Raising a lower bound with T1 and T2 operators, a few at a time: 6 electrons in 5 orbitals of the molecule C=COC(C)C with its C1–C2 bond stretched to 1.55 Å

The molecule C₅H₁₀O (SMILES C=COC(C)C, with its heavy atoms numbered from the left), with its C1–C2 bond stretched from 1.32 to 1.55 Å. Bond lengths in Å: C1–H8 1.07. We keep 6 electrons in 5 localized RHF/6-31G* orbitals, and freeze the other 42. Filled in the mean field: 1 = σ(C1–C2), 2 = σ(C1–H8), 3 = p(O). Empty: 4 = σ*(C1–C2), 5 = σ*(C1–H8).

Let a_p and b_p remove an up and a down electron from orbital p, and E_pq = a_p†a_q + b_p†b_q. Then H = Σ h_pq E_pq + ½ Σ (pq|rs) (E_pq E_rs − δ_qr E_ps) is defined by these rounded integrals, with h_pq = h_qp and (pq|rs) = (qp|rs) = (rs|pq). Any others are set to zero. That can drop small repulsion integrals, apart from their mean field, which we add to h. With that and the rounding, this H is only a model of the active space. Energies are in millihartree.
h11 = −2748, h22 = −2478, h33 = −2166, h44 = −1883, h55 = −1567, h12 = −122, h14 = −55, h15 = −16, h24 = −74, h25 = −217, h45 = −56
(11|11) = 693, (11|22) = 382, (11|33) = 281, (11|44) = 634, (11|55) = 390, (22|22) = 702, (22|33) = 171, (22|44) = 413, (22|55) = 647, (33|33) = 719, (33|44) = 286, (33|55) = 173, (44|44) = 633, (44|55) = 421, (55|55) = 649
(12|12) = 12, (14|14) = 151, (15|15) = 17, (24|24) = 21, (25|25) = 155, (34|34) = 2, (45|45) = 23
(11|12) = 12, (11|14) = −16, (11|15) = −11, (11|24) = 35, (11|25) = 88, (11|45) = 2, (22|12) = 13, (22|14) = 91, (22|15) = 30, (22|24) = −5, (22|25) = 7, (22|45) = 8, (33|12) = −4, (33|14) = −49, (33|15) = −10, (33|24) = 11, (33|25) = 22, (44|12) = 10, (44|14) = 3, (44|15) = −9, (44|24) = 26, (44|25) = 101, (44|45) = −4, (55|12) = 8, (55|14) = 96, (55|15) = 22, (55|24) = −6, (55|25) = −10
(12|14) = 12, (12|15) = 11, (12|24) = 13, (12|25) = 13, (12|45) = 12, (14|15) = 5, (14|24) = −4, (14|25) = 37, (14|45) = −8, (15|24) = 10, (15|25) = −7, (15|45) = 17, (24|25) = 8, (24|45) = 17, (25|45) = −10

E₀ is the lowest energy of this finite-basis H for N↑ = 3 up and N↓ = 3 down electrons. Write u_p = a_p†a_p and d_p = b_p†b_p for the occupations. ⟨H⟩ is linear in the moments, the expectation values of normal-ordered products, which make up the reduced density matrices (RDMs). As H is real, we can take the state to be real, so that a product and its adjoint have the same moment. We also average every state over exchanging up and down, so that ⟨d1⟩ = ⟨u1⟩ and so on. Minimizing ⟨H⟩ over all values of the moments that meet a chosen set of necessary conditions is a semidefinite program, and gives a lower bound (the variational 2-RDM method, or bootstrap).

The N-representability conditions that we impose are:
- Sum rules: ⟨(N↑ − 3)X⟩ = ⟨(N↓ − 3)X⟩ = 0, where X is 1, a_p†a_q or b_p†b_q.
- The square O†O has ⟨O†O⟩ ≥ 0 for every real combination O of the operators in a chosen basis, so that their moment matrix ⟨A†B⟩ is positive semidefinite. It has a block for each way of changing N↑ and N↓, up to exchanging them: a†a (with b†b and 1), a†b, aa, ba, a†a†, a†b†, a and a†. Complete blocks give the P (pair), Q (hole pair) and G (particle–hole) conditions.

For a cubic operator O, the three-body terms cancel in the anticommutator {O†, O} = O†O + OO†, which we take as its square. So ⟨{O†, O}⟩ ≥ 0 is one more condition on the same moments (Erdahl). Cubic operators in the basis get blocks of their own, with entries ⟨{A†, B}⟩. The blocks are a†aa (with b†ba) and b†aa, which if complete give the T2 condition, and aaa and baa, which give T1. As in the T2′ condition, block a†aa can also take linear operators L′ and L″, through ⟨(O + L′)†(O + L′) + (O + L″)(O + L″)†⟩ ≥ 0.

This H is small enough to diagonalize, so we do that first. To make a trial state, we take the main kets of the exact lowest state, and optimize and round their amplitudes. This trial state, which we don't normalize, gives an upper bound. In its kets, pq creates the singlet pair a_p†b_q† + a_q†b_p†, and pp creates a_p†b_p†.
ψ = 1000|11 22 33⟩ − 86|11 33 55⟩ − 84|22 33 44⟩ − 16|14 25 33⟩ − 9|11 33 44⟩ + 8|33 44 55⟩ − 7|12 33 55⟩ − 7|15 24 33⟩ − 6|11 33 45⟩ − 6|12 33 44⟩ − 6|22 33 55⟩ − 4|22 33 45⟩ − 2|11 24 33⟩ + 2|14 22 33⟩ + |15 33 44⟩ + |24 33 55⟩
Its energy is U ≈ −9386.340, and its correlation energy, counted from its first ket, is 28. The orbitals hold 1.98, 1.98, 2.00, 0.02 and 0.02 electrons. By the gap we mean U minus the lower bound, and by a gain or loss a rise or fall of the lower bound. We also use E₀ to judge our progress and decide when to stop.

We start with every linear and quadratic operator in the basis. The bound is then −9387.009.

At each step we look for single operators or small groups that would rule out the current minimizer, and shortlist them, mainly by cheap estimates that use ψ. We try each candidate by solving again, and keep the one that raises the bound most per operator. Those that we show or work through are picked afterwards: the winner, and a sample that favours large gains and violations. Choices are made before rounding, and ties or very near ties are broken arbitrarily. Gains, losses and computed bounds follow from the rounded gaps, so a very small gain or loss shows as zero. Moments, matrix entries, weights and other diagnostics are each rounded from unrounded values, so they can disagree in the last digits, or show as zero when small. Numbers are computed in floating point unless they are called proved. Proved bounds are rounded outwards, and the windows between them come from the printed numbers, as do percentages. By the minimizer we mean the optimal moments, taken near their analytic centre if they aren't unique.

The dual solution is a certificate: it writes ⟨H⟩ as the bound plus nonnegative terms, such as weighted squares. A term's slack is its value in ψ, so the slacks add up to the gap and show where the bound, or ψ, falls short. In a tight certificate, an operator's square can therefore have a large weight only if the operator nearly annihilates ψ. A certificate's split into squares isn't unique, so squares that we quote in different places can come from different splits. If a square averages to −v at the minimizer, forcing it up to zero should raise the bound by about kv²/2, where k is its stiffness. A new operator often gains more than that, since it allows other squares too. One extra solve gives the stiffness of every square: 1/k = gᵀ(∇²Φ)⁻¹g, where g is the gradient of that average with respect to the independent moments, and Φ = −μ Σ log det is the interior-point solver's barrier, summed over the blocks and scalar inequalities, at the central path's point with μ = gap/200.

Step 1. The gap is 0.669. We try 12 candidates, and show 7.
Slack in each block or other part of the certificate, leaving out any that rounds to zero: a†a 0.44, a†b 0.13, ba 0.03, a†a† 0.02, a†b† 0.05.
(a) The minimizer has ⟨a1†b1†b2a2⟩ = 0.0023 (0.0013 in ψ; coefficient 24 in ⟨H⟩, counting every term with this moment) and ⟨a1†b5†b4a2⟩ = −0.0019 (−0.0011 in ψ; coefficient 48 in ⟨H⟩). For A = b1†a5a2, B = b1†a4a1 and C = b2†a5a1,
⟨{A†, A}⟩ = ⟨u1⟩ − ⟨u1d2⟩ − ⟨u1d5⟩ + ⟨u2u5⟩ = 0.0001
⟨{A†, B}⟩ = ⟨a1†a4†a5a2⟩ = −0.00002, ⟨{B†, B}⟩ = ⟨u1⟩ + ⟨u1u4⟩ − ⟨u1d1⟩ − ⟨u1d4⟩ = 0.0001
⟨{A†, C}⟩ = −⟨a1†b1†b2a2⟩ = −0.0023, ⟨{B†, C}⟩ = −⟨a1†b5†b4a2⟩ = 0.0019, ⟨{C†, C}⟩ = ⟨u2⟩ + ⟨u1u5⟩ − ⟨u1d2⟩ − ⟨u2d5⟩ = 0.014
So O = A − 0.8B + 0.3C has ⟨{O†, O}⟩ = −0.00084, against 0.00032 in ψ.
Adding b1†a4a1, b1†a5a2 and b2†a5a1 would give the enlarged matrix the lowest eigenvalue −0.00054, whose eigenvector's square has stiffness 2100000, which suggests a gain of 0.31. They gain 0.384, though none of them helps alone.
(b) The minimizer has ⟨u4u5⟩ = 0.0007 (0.0001 in ψ) and ⟨a4†b4†b5a5⟩ = 0.0023 (0.0013 in ψ; coefficient 46 in ⟨H⟩). For A = a5†a4a1, B = b4†b5a1 and C = b2†b1a1,
⟨{A†, A}⟩ = ⟨u5⟩ + ⟨u1u4⟩ − ⟨u1u5⟩ − ⟨u4u5⟩ = 0.00011
⟨{A†, B}⟩ = ⟨a4†b4†b5a5⟩ = 0.0023, ⟨{B†, B}⟩ = ⟨u4⟩ − ⟨u1d4⟩ + ⟨u1d5⟩ − ⟨u4u5⟩ = 0.014
⟨{A†, C}⟩ = ⟨a1†b5†b4a2⟩ = −0.0019, ⟨{B†, C}⟩ = ⟨a1†a4†a5a2⟩ = 0, ⟨{C†, C}⟩ = ⟨u2⟩ − ⟨u1u2⟩ + ⟨u1d1⟩ − ⟨u1d2⟩ = 0.014
So O = A − 0.2B + 0.1C has ⟨{O†, O}⟩ = −0.00049, against 0.00032 in ψ.
Adding a5†a4a1, b2†b1a1 and b4†b5a1 would give eigenvalue −0.00051 and stiffness 1500000, so we expect 0.20. They gain 0.211, though none of them helps alone.
Gains from other candidates: b4†a4a1, b4†a5a2 and b5†a4a2 → 0.359; b1a4a1 and b2a4a2 → 0.085; b1a4a1, b2a4a2 and b1a5a2 → 0.383; b4a4a1, b5a5a1 and b4a5a2 → 0.358; b4a5a2 → 0.001.
We keep b1†a4a1, b1†a5a2 and b2†a5a1. Since b2†a5a1 takes an electron from the nearly empty σ*(C1–H8), and its adjoint puts an electron into the nearly full σ(C1–C2), both nearly annihilate ψ, and its square averages to only 0.014 there. The new certificate has b2†a5a1 in the square of b1†a5a2 − 0.85 b1†a4a1 + 0.18 b2†a5a1, with weight 731.

Step 2. The gap is 0.285. We try 21 candidates, and show 10.
Slack by part: a†a 0.161, a†b 0.036, ba 0.036, a†a† 0.003, a†b† 0.031, b†aa 0.018.
Terms with most slack, taking at most one from each block: the square of a2†a5 + b2†b5 − 0.99 u5 + 1.58 + … with weight 103 has 0.07; the square of a2†b2 + 0.83 a5†b5 − 0.66 a4†b4 − 0.52 a1†b1 + … with weight 42 has 0.025; the square of b1†a5a2 − 0.85 b1†a4a1 + 0.18 b2†a5a1 with weight 731 has 0.018.
The minimizer has ⟨d1a2†a4⟩ = −0.006 (−0.002 in ψ; coefficient 140 in ⟨H⟩). For A = b1†a5a2, B = b1†a4a1, C = b2†a5a1 and D = b1†a5a4,
⟨{A†, A}⟩ = ⟨u1⟩ − ⟨u1d2⟩ − ⟨u1d5⟩ + ⟨u2u5⟩ = 0.000206
⟨{A†, B}⟩ = ⟨a1†a4†a5a2⟩ = −0.000069, ⟨{B†, B}⟩ = ⟨u1⟩ + ⟨u1u4⟩ − ⟨u1d1⟩ − ⟨u1d4⟩ = 0.000185
⟨{A†, C}⟩ = −⟨a1†b1†b2a2⟩ = −0.00147, ⟨{B†, C}⟩ = −⟨a1†b5†b4a2⟩ = 0.00125, ⟨{C†, C}⟩ = ⟨u2⟩ + ⟨u1u5⟩ − ⟨u1d2⟩ − ⟨u2d5⟩ = 0.0140
⟨{A†, D}⟩ = −⟨d1a2†a4⟩ + ⟨u5a2†a4⟩ = 0.0057, ⟨{B†, D}⟩ = ⟨d1a1†a5⟩ − ⟨u4a1†a5⟩ = −0.0034, ⟨{C†, D}⟩ = −⟨a1†b1†b4a2⟩ = 0.001, ⟨{D†, D}⟩ = ⟨u1⟩ − ⟨u1d4⟩ − ⟨u1d5⟩ + ⟨u4u5⟩ = 0.99
So O = A − 0.8B + 0.2C − 0.01D has ⟨{O†, O}⟩ = −0.000067, against 0.00011 in ψ.
Adding b1†a5a4 would give eigenvalue −0.000044 and stiffness 9500000, so we expect 0.009. It gains 0.022.
Other candidates:
add | lowest eigenvector of the enlarged matrix | eigenvalue −v | eigenvector's square in ψ | k | kv²/2 | gain
b1†a2a1 | 0.7 b1†a5a2 − 0.5 b1†a2a1 − 0.4 b1†a4a1 + 0.1 b2†a5a1 | −0.000017 | 0.000086 | 590000 | <0.001 | 0.000
b1†a2a1, b4†a5a1, b4†a4a2, b5†a4a1, b5†a5a2 | 0.7 b5†a4a1 + 0.5 b4†a4a2 − 0.4 b1†a2a1 − 0.3 b5†a5a2 + … | −0.00037 | 0.000050 | 1400000 | 0.10 | 0.152
b1†a2a1, b5†a4a1, b5†a5a2 | 0.7 b1†a2a1 − 0.6 b5†a4a1 − 0.3 b1†a5a2 + 0.2 b5†a5a2 + … | −0.00028 | 0.000047 | 880000 | 0.034 | 0.056
b2†a4a2 | 0.9 b2†a4a2 + 0.3 b1†a5a2 + 0.2 b2†a5a1 − 0.06 b1†a4a1 | −0.00021 | 0.000093 | 440000 | 0.010 | 0.012
b4†a5a1 | 0.8 b1†a5a2 − 0.6 b1†a4a1 + 0.1 b2†a5a1 − 0.05 b4†a5a1 | −0.000042 | 0.000029 | 14000000 | 0.012 | 0.025
b5†a4a1 | 0.7 b1†a5a2 − 0.5 b1†a4a1 + 0.5 b5†a4a1 + 0.1 b2†a5a1 | −0.000027 | 0.000040 | 3000000 | 0.001 | 0.002
b5†a5a4 | 0.8 b5†a5a4 − 0.5 b1†a5a2 + 0.3 b1†a4a1 + … | −0.00018 | 0.000012 | 990000 | 0.016 | 0.018
b4a4a1, b2a5a4 | 0.8 b2a5a4 − 0.6 b4a4a1 | −0.00020 | 0.000050 | 930000 | 0.019 | 0.013
b5a4a1, b4a5a1, b4a4a2, b5a5a2, b1a5a4 | 0.6 b5a5a2 − 0.6 b4a5a1 + 0.3 b1a5a4 − 0.3 b5a4a1 + … | −0.00033 | 0.000040 | 1000000 | 0.054 | 0.089
We keep b1†a2a1, b4†a5a1, b4†a4a2, b5†a4a1 and b5†a5a2. Since b4†a5a1 takes an electron from the nearly empty σ*(C1–H8), and its adjoint puts an electron into the nearly full σ(C1–C2), both nearly annihilate ψ, and its square averages to only 0.014 there. The new certificate has b4†a5a1 in the square of b5†a4a1 − 0.79 b5†a5a2 + 0.32 b4†a4a2 − 0.32 b1†a2a1 + 0.2 b4†a5a1 + …, with weight 600, and its cross terms with b4†a5a1 supply 76 of the coefficient 148 of ⟨a1†b5†b2a4⟩ in ⟨H⟩.

Step 3. The gap is 0.133. We try 21 candidates, and show 9.
Slack by part: a†a 0.090, a†b 0.004, ba 0.011, a†a† 0.004, a†b† 0.013, b†aa 0.011.
For A = b1†a5a2, B = b5†a5a4 and C = b4†a5a1,
⟨{A†, A}⟩ = ⟨u1⟩ − ⟨u1d2⟩ − ⟨u1d5⟩ + ⟨u2u5⟩ = 0.000132
⟨{A†, B}⟩ = −⟨a1†b4†b2a5⟩ = 0.000196, ⟨{B†, B}⟩ = ⟨u5⟩ + ⟨u4u5⟩ − ⟨u4d5⟩ − ⟨u5d5⟩ = 0.00021
⟨{A†, C}⟩ = −⟨a1†b1†b4a2⟩ = 0.0003, ⟨{B†, C}⟩ = −⟨a1†b5†b4a4⟩ = −0.0002, ⟨{C†, C}⟩ = ⟨u4⟩ + ⟨u1u5⟩ − ⟨u1d4⟩ − ⟨u4d5⟩ = 0.014
So O = A − 0.8B − 0.03C has ⟨{O†, O}⟩ = −0.000062, against 0.000057 in ψ.
Adding b5†a5a4 would give eigenvalue −0.000078 and stiffness 690000, so we expect 0.002. It gains 0.008.
Other candidates:
add | eigenvector | −v | in ψ | k | kv²/2 | gain
b1†a5a4 | 0.8 b5†a4a1 − 0.5 b1†a2a1 − 0.3 b5†a5a2 − 0.008 b1†a5a4 + … | −0.000029 | 0.000049 | 6500000 | 0.003 | 0.009
b2†a2a1 | 0.7 b1†a5a2 − 0.4 b1†a4a1 − 0.3 b1†a2a1 − 0.3 b2†a2a1 + … | −0.000013 | 0.000016 | 4700000 | <0.001 | 0.001
b2†a5a4 | 0.7 b4†a4a2 − 0.4 b5†a5a2 − 0.4 b5†a4a1 + 0.011 b2†a5a4 + … | −0.00010 | 0.000080 | 1400000 | 0.007 | 0.004
b2†a5a4, b5†a4a2 | 0.7 b4†a4a2 − 0.5 b5†a4a1 − 0.4 b5†a5a2 + 0.3 b1†a2a1 + … | −0.00018 | 0.000013 | 1200000 | 0.019 | 0.018
b4†a5a2 | 0.7 b4†a4a2 − 0.5 b5†a5a2 + 0.4 b4†a5a2 + 0.2 b5†a4a1 + … | −0.000040 | 0.000075 | 2300000 | 0.002 | 0.007
b5†a2a1 | 0.9 b1†a5a2 − 0.4 b1†a4a1 − 0.2 b5†a4a1 − 0.009 b5†a2a1 + … | −0.000034 | 0.000023 | 6500000 | 0.004 | 0.008
b5†a5a1 | 0.5 b1†a5a2 + 0.5 b4†a4a2 + 0.4 b1†a2a1 + 0.2 b5†a5a1 + … | −0.000014 | 0.000094 | 4700000 | <0.001 | 0.001
b5a2a1, b1a4a1 | 0.8 b1a4a1 + 0.6 b5a2a1 | −0.000029 | 0.000037 | 7100000 | 0.003 | 0.002
We keep b1†a5a4, which takes two electrons from σ*(C1–C2) and σ*(C1–H8) and puts one into σ(C1–C2). The new certificate has b1†a5a4 in the square of b5†a4a1 − 0.72 b5†a5a2 − 0.42 b1†a2a1 − 0.004 b1†a5a4 + …, with weight 597.

Step 4. The gap is 0.124. We try 22 candidates, and show 6.
For A = b4†a4a2, B = b4†a5a1 and C = b2†a5a4,
⟨{A†, A}⟩ = ⟨u4⟩ + ⟨u2u4⟩ − ⟨u2d4⟩ − ⟨u4d4⟩ = 0.000561
⟨{A†, B}⟩ = ⟨a1†a5†a4a2⟩ = −0.00281, ⟨{B†, B}⟩ = ⟨u4⟩ + ⟨u1u5⟩ − ⟨u1d4⟩ − ⟨u4d5⟩ = 0.0141
⟨{A†, C}⟩ = ⟨a2†b2†b5a4⟩ = −0.0061, ⟨{B†, C}⟩ = −⟨a1†b2†b4a4⟩ = −0.007, ⟨{C†, C}⟩ = ⟨u2⟩ − ⟨u2d4⟩ − ⟨u2d5⟩ + ⟨u4u5⟩ = 0.98
So O = A + 0.2B + 0.01C has ⟨{O†, O}⟩ = −0.000051, against 0.000043 in ψ.
Adding b2†a5a4 would give eigenvalue −0.00010 and stiffness 1400000, so we expect 0.007. It gains 0.003.
Other candidates:
add | eigenvector | −v | in ψ | k | kv²/2 | gain
b2†a2a1 | 0.7 b1†a5a2 − 0.4 b1†a4a1 − 0.3 b1†a2a1 − 0.2 b2†a2a1 + … | −0.000010 | 0.000013 | 7300000 | <0.001 | 0.001
b4†a2a1 | 0.6 b4†a4a2 + 0.5 b1†a2a1 − 0.4 b1†a5a2 + 0.004 b4†a2a1 + … | −0.000010 | 0.000081 | 5000000 | <0.001 | 0.001
b5†a5a4 | 0.7 b5†a5a4 − 0.5 b5†a5a2 − 0.4 b1†a5a2 + 0.3 b4†a4a2 + … | −0.000086 | 0.000044 | 660000 | 0.002 | 0.007
b4†a5a2 | 0.6 b4†a4a2 + 0.6 b4†a5a2 − 0.4 b1†a5a2 − 0.4 b5†a5a2 + … | −0.000046 | 0.000073 | 1900000 | 0.002 | 0.007
b5a2a1, b1a4a1 | 0.8 b1a4a1 + 0.7 b5a2a1 | −0.000023 | 0.000036 | 6900000 | 0.002 | 0.001
We keep b5†a5a4, which takes two electrons from σ*(C1–C2) and σ*(C1–H8) and puts one into σ*(C1–H8).

Step 5. The gap is 0.117. We try 20 candidates, and show 7.
add | eigenvector | −v | in ψ | k | kv²/2 | gain
b2†a4a1 | 0.5 b4†a4a2 + 0.4 b5†a4a1 − 0.4 b1†a4a1 − 0.4 b2†a4a1 + … | −0.000028 | 0.000040 | 2500000 | 0.001 | 0.007
b2†a5a2, b2†a5a4, b4†a5a2 | 0.6 b4†a5a2 − 0.4 b4†a4a2 − 0.4 b5†a5a4 + 0.2 b2†a5a2 + … | −0.00012 | 0.000009 | 1800000 | 0.013 | 0.032
b2†a5a4 | 0.7 b4†a4a2 + 0.4 b5†a5a4 − 0.4 b5†a5a2 + 0.009 b2†a5a4 + … | −0.000043 | 0.000048 | 2300000 | 0.002 | 0.003
b2†a5a4, b4†a5a2 | 0.6 b4†a5a2 − 0.5 b5†a5a4 − 0.4 b4†a4a2 + 0.2 b1†a4a1 + … | −0.00010 | 0.000005 | 2100000 | 0.011 | 0.023
b4†a4a1 | 0.4 b4†a4a2 − 0.4 b1†a4a1 + 0.4 b1†a5a2 − 0.4 b4†a4a1 + … | −0.000020 | 0.000020 | 5200000 | 0.001 | 0.004
b4†a5a2 | 0.7 b5†a5a4 − 0.5 b4†a5a2 + 0.3 b1†a5a2 − 0.2 b1†a4a1 + … | −0.000032 | 0.000032 | 2400000 | 0.001 | 0.003
b4†a5a4 | 0.7 b5†a4a1 − 0.5 b5†a5a2 + 0.4 b4†a5a4 − 0.3 b5†a5a4 + … | −0.000035 | 0.000023 | 2100000 | 0.001 | 0.004
We keep b2†a5a4 and b4†a5a2.

Step 6. The gap is 0.094. We try 18 candidates, and show 10.
Terms with most slack: the square of a2†a5 + b2†b5 − 0.15 u5 − 0.15 d5 + … with weight 393 has 0.032; the square of b1†a5a2 − 0.74 b5†a4a1 − 0.51 b4†a5a2 − 0.46 b4†a4a2 + … with weight 294 has 0.007.
For A = b4†a5a4, B = b5†a4a1 and C = b1†a4a2,
⟨{A†, A}⟩ = ⟨u4⟩ + ⟨u4u5⟩ − ⟨u4d4⟩ − ⟨u4d5⟩ = 0.000160
⟨{A†, B}⟩ = ⟨a1†b4†b5a5⟩ = −0.000101, ⟨{B†, B}⟩ = ⟨u5⟩ + ⟨u1u4⟩ − ⟨u1d5⟩ − ⟨u4d5⟩ = 0.00019
⟨{A†, C}⟩ = ⟨a1†b5†b2a4⟩ = 0.00150, ⟨{B†, C}⟩ = −⟨a1†b1†b5a2⟩ = 0.00003, ⟨{C†, C}⟩ = ⟨u1⟩ − ⟨u1d2⟩ − ⟨u1d4⟩ + ⟨u2u4⟩ = 0.0142
So O = A + 0.4B − 0.1C has ⟨{O†, O}⟩ = −0.000051, against 0.000027 in ψ.
Adding b1†a4a2 and b4†a5a4 would give eigenvalue −0.00011 and stiffness 1300000, so we expect 0.008. They gain 0.011, and separately they gain 0.001 and 0.005.
Other candidates:
add | eigenvector | −v | in ψ | k | kv²/2 | gain
b1†a5a1, b1†a4a2, b4†a5a4 | 0.7 b4†a5a4 + 0.5 b5†a4a1 + 0.3 b4†a4a2 − 0.2 b4†a5a2 + … | −0.00012 | 0.000014 | 960000 | 0.007 | 0.021
b2†a4a2 | 0.7 b1†a5a2 + 0.4 b4†a4a2 + 0.3 b2†a4a2 − 0.3 b4†a5a2 + … | −0.0000081 | 0.0000041 | 11000000 | <0.001 | 0.002
b2†a5a2 | 0.7 b4†a5a2 − 0.4 b4†a4a2 + 0.4 b2†a5a2 + 0.2 b5†a5a2 + … | −0.000044 | 0.000018 | 2600000 | 0.003 | 0.009
b2†a5a2, b4†a5a4 | 0.5 b4†a5a2 − 0.5 b4†a5a4 + 0.4 b2†a5a2 − 0.3 b4†a4a2 + … | −0.000093 | 0.000021 | 1200000 | 0.005 | 0.017
b4†a2a1, b4†a5a4 | 0.6 b4†a5a4 + 0.4 b5†a4a1 − 0.3 b4†a5a2 + 0.3 b4†a4a2 + … | −0.000093 | 0.000012 | 1500000 | 0.006 | 0.017
b4†a4a1 | 0.6 b4†a4a1 + 0.4 b4†a4a2 − 0.4 b5†a5a2 + 0.3 b4†a5a2 + … | −0.000034 | 0.000015 | 6700000 | 0.004 | 0.011
b4†a5a4 | 0.6 b5†a4a1 + 0.4 b4†a5a4 − 0.4 b5†a5a2 + 0.3 b4†a4a2 + … | −0.000043 | 0.000037 | 2100000 | 0.002 | 0.005
b5†a4a2 | 0.6 b4†a4a2 − 0.4 b5†a5a2 − 0.4 b5†a4a1 + 0.1 b5†a4a2 + … | −0.000068 | 0.0000076 | 5200000 | 0.012 | 0.018
b5a5a1, b2a5a4 | b2a5a4 − 0.1 b5a5a1 | −0.0000033 | 0.0000059 | 6400000 | <0.001 | 0.000
We keep b5†a4a2, which takes two electrons from σ(C1–H8) and σ*(C1–C2) and puts one into σ*(C1–H8). The new certificate has b5†a4a2 in the square of b5†a4a1 − 0.93 b4†a4a2 + 0.37 b5†a5a4 + 0.36 b1†a5a2 − 0.16 b5†a4a2 + …, with weight 263, and its cross terms with b5†a4a2 supply 31 of the coefficient 68 of ⟨a1†b4†b5a5⟩ in ⟨H⟩.

Step 7. The gap is 0.076. We try 17 candidates, and show 7.
Slack by part: a†a 0.050, a†b 0.007, ba 0.002, a†a† 0.002, a†b† 0.005, b†aa 0.010.
add | eigenvector | −v | in ψ | k | kv²/2 | gain
b1†a4a2, b4†a5a4 | 0.7 b4†a5a4 − 0.5 b4†a5a2 + 0.3 b4†a4a2 + 0.2 b5†a4a1 + … | −0.00010 | 0.000002 | 1400000 | 0.007 | 0.014
b2†a4a1, b4†a5a4 | 0.5 b4†a4a2 + 0.5 b2†a4a1 − 0.4 b4†a5a2 + 0.4 b4†a5a4 + … | −0.000070 | 0.000014 | 1400000 | 0.003 | 0.012
b4†a2a1 | 0.7 b4†a4a2 + 0.6 b1†a2a1 − 0.3 b4†a5a2 + 0.006 b4†a2a1 + … | −0.000020 | 0.0000064 | 24000000 | 0.005 | 0.011
b2†a5a2 | 0.7 b4†a5a2 + 0.4 b2†a5a2 − 0.4 b4†a4a2 + 0.3 b5†a5a2 + … | −0.000044 | 0.000019 | 3500000 | 0.003 | 0.011
b2†a5a2, b4†a5a4 | 0.6 b4†a5a2 + 0.4 b2†a5a2 − 0.4 b4†a5a4 − 0.3 b4†a4a2 + … | −0.000094 | 0.000015 | 1500000 | 0.007 | 0.019
b4†a5a4 | 0.7 b4†a5a2 − 0.4 b4†a5a4 + 0.3 b1†a2a1 − 0.3 b5†a4a1 + … | −0.000032 | 0.000024 | 3900000 | 0.002 | 0.006
b5†a2a1 | 0.7 b1†a5a2 − 0.5 b5†a4a1 − 0.4 b1†a4a1 − 0.004 b5†a2a1 + … | −0.0000057 | 0.0000018 | 120000000 | 0.002 | 0.003
We keep b4†a2a1, which takes two electrons from σ(C1–C2) and σ(C1–H8) and puts one into σ*(C1–C2).

Step 8. The gap is 0.065. We try 15 candidates, and show 7.
Terms with most slack: the square of a2†a5 + b2†b5 + 0.47 a1†a4 + 0.47 b1†b4 + … with weight 246 has 0.022; the square of a1†b4 − 0.8 a2†b5 − 0.12 a5†b5 − 0.1 a2†b4 + … with weight 376 has 0.006.
add | eigenvector | −v | in ψ | k | kv²/2 | gain
b1†a5a1 | 0.7 b5†a4a1 + 0.6 b1†a4a1 − 0.3 b1†a5a1 + 0.2 b4†a4a2 + … | −0.000016 | 0.0000040 | 8900000 | 0.001 | 0.005
b1†a4a2 | 0.6 b1†a4a1 + 0.6 b1†a5a2 + 0.4 b4†a4a2 + 0.1 b1†a4a2 + … | −0.000016 | 0.0000023 | 5900000 | 0.001 | 0.008
b2†a2a1 | 0.8 b2†a2a1 + 0.4 b1†a5a2 + 0.3 b1†a2a1 + 0.2 b5†a5a4 + … | −0.000021 | 0.0000051 | 3200000 | 0.001 | 0.008
b2†a4a2 | 0.7 b1†a5a2 + 0.5 b2†a4a2 + 0.4 b5†a5a4 − 0.2 b5†a4a1 + … | −0.0000087 | 0.0000084 | 25000000 | 0.001 | 0.004
b2†a5a2 | 0.7 b4†a5a2 + 0.5 b2†a5a2 + 0.4 b5†a5a2 + 0.3 b1†a4a1 + … | −0.000043 | 0.000015 | 4500000 | 0.004 | 0.015
b4†a5a4 | 0.6 b4†a5a4 − 0.5 b4†a5a2 + 0.4 b4†a4a2 + 0.3 b1†a4a1 + … | −0.000082 | 0.0000081 | 1600000 | 0.005 | 0.008
b4a4a2, b2a5a2, b1a5a4 | b1a5a4 − 0.3 b2a5a2 + 0.1 b4a4a2 | −0.0000033 | 0.0000067 | 3900000 | <0.001 | 0.000
We keep b2†a5a2, which takes two electrons from σ(C1–H8) and σ*(C1–H8) and puts one into σ(C1–H8). The new certificate has b2†a5a2 in the square of b5†a4a1 − 0.98 b1†a5a2 + 0.97 b1†a4a1 + 0.38 b2†a5a2 + …, with weight 327, and its cross terms with b2†a5a2 supply −243 of the coefficient −488 of ⟨a1†a2⟩ in ⟨H⟩.

With 15 operators added, the bound is −9386.390 and the gap is 0.050. We stop here, because little is left to gain in this way.

To judge what completing one block would gain, we can add up kv²/2 over the negative eigenvectors that it would have at the last minimizer:
block | lowest eigenvalue | Σ kv²/2 | gain
a†aa | −0.00019 | 0.056 | 0.041
b†aa | −0.000074 | 0.011 | 0.022
aaa | 0 | 0 | 0.000
baa | −0.000075 | 0.011 | 0.022
Completing every cubic block would leave a gap of 0.009.

The sum-of-squares certificate for the conditions that we chose, rounded to rational numbers and verified in exact arithmetic, proves E₀ ≥ −9386.390. These are some of its main squares:
weight | operator | slack
574 | a1†b4 − 0.14 a2†b4 − 0.09 a4†b1 + 0.08 a2†b5 + … | 0.003
567 | a2†a5 + 0.31 b2†b5 + 0.21 a1†a4 − 0.3 + … | 0.014
513 | b2†b5 + 0.17 b1†b4 + 0.14 a1†a4 − 0.23 + … | 0.009
935 | b5†a4a1 + 0.63 b5†a5a2 − 0.16 b4†a5a2 + 0.13 b2†a5a2 + … | 0.0005
747 | b4†a4a2 + 0.51 b1†a2a1 + 0.26 b4†a5a1 − 0.1 b4†a5a2 + … | 0.001
708 | b1†a5a2 − 0.85 b1†a4a1 − 0.34 b4†a5a2 − 0.18 b2†a5a2 + … | 0.001
To see why a1†b4 and a4†b1 go together, note that a1†b4|22 33 44⟩ = −a4†b1|11 22 33⟩. These kets have amplitudes −84 and 1000 in ψ, so they cancel in a1†b4 − 0.084 a4†b1. Its square averages to 0.00010 in ψ, against 0.0071 for a1†b4 alone.

With the trial state, we have proved −9386.390 ≤ E₀ ≤ −9386.339, a window of 0.051, or 0.18% of ψ's correlation energy. Our earlier diagonalization gave E₀ ≈ −9386.349, so the lower bound is off by 0.041 and the upper by 0.010.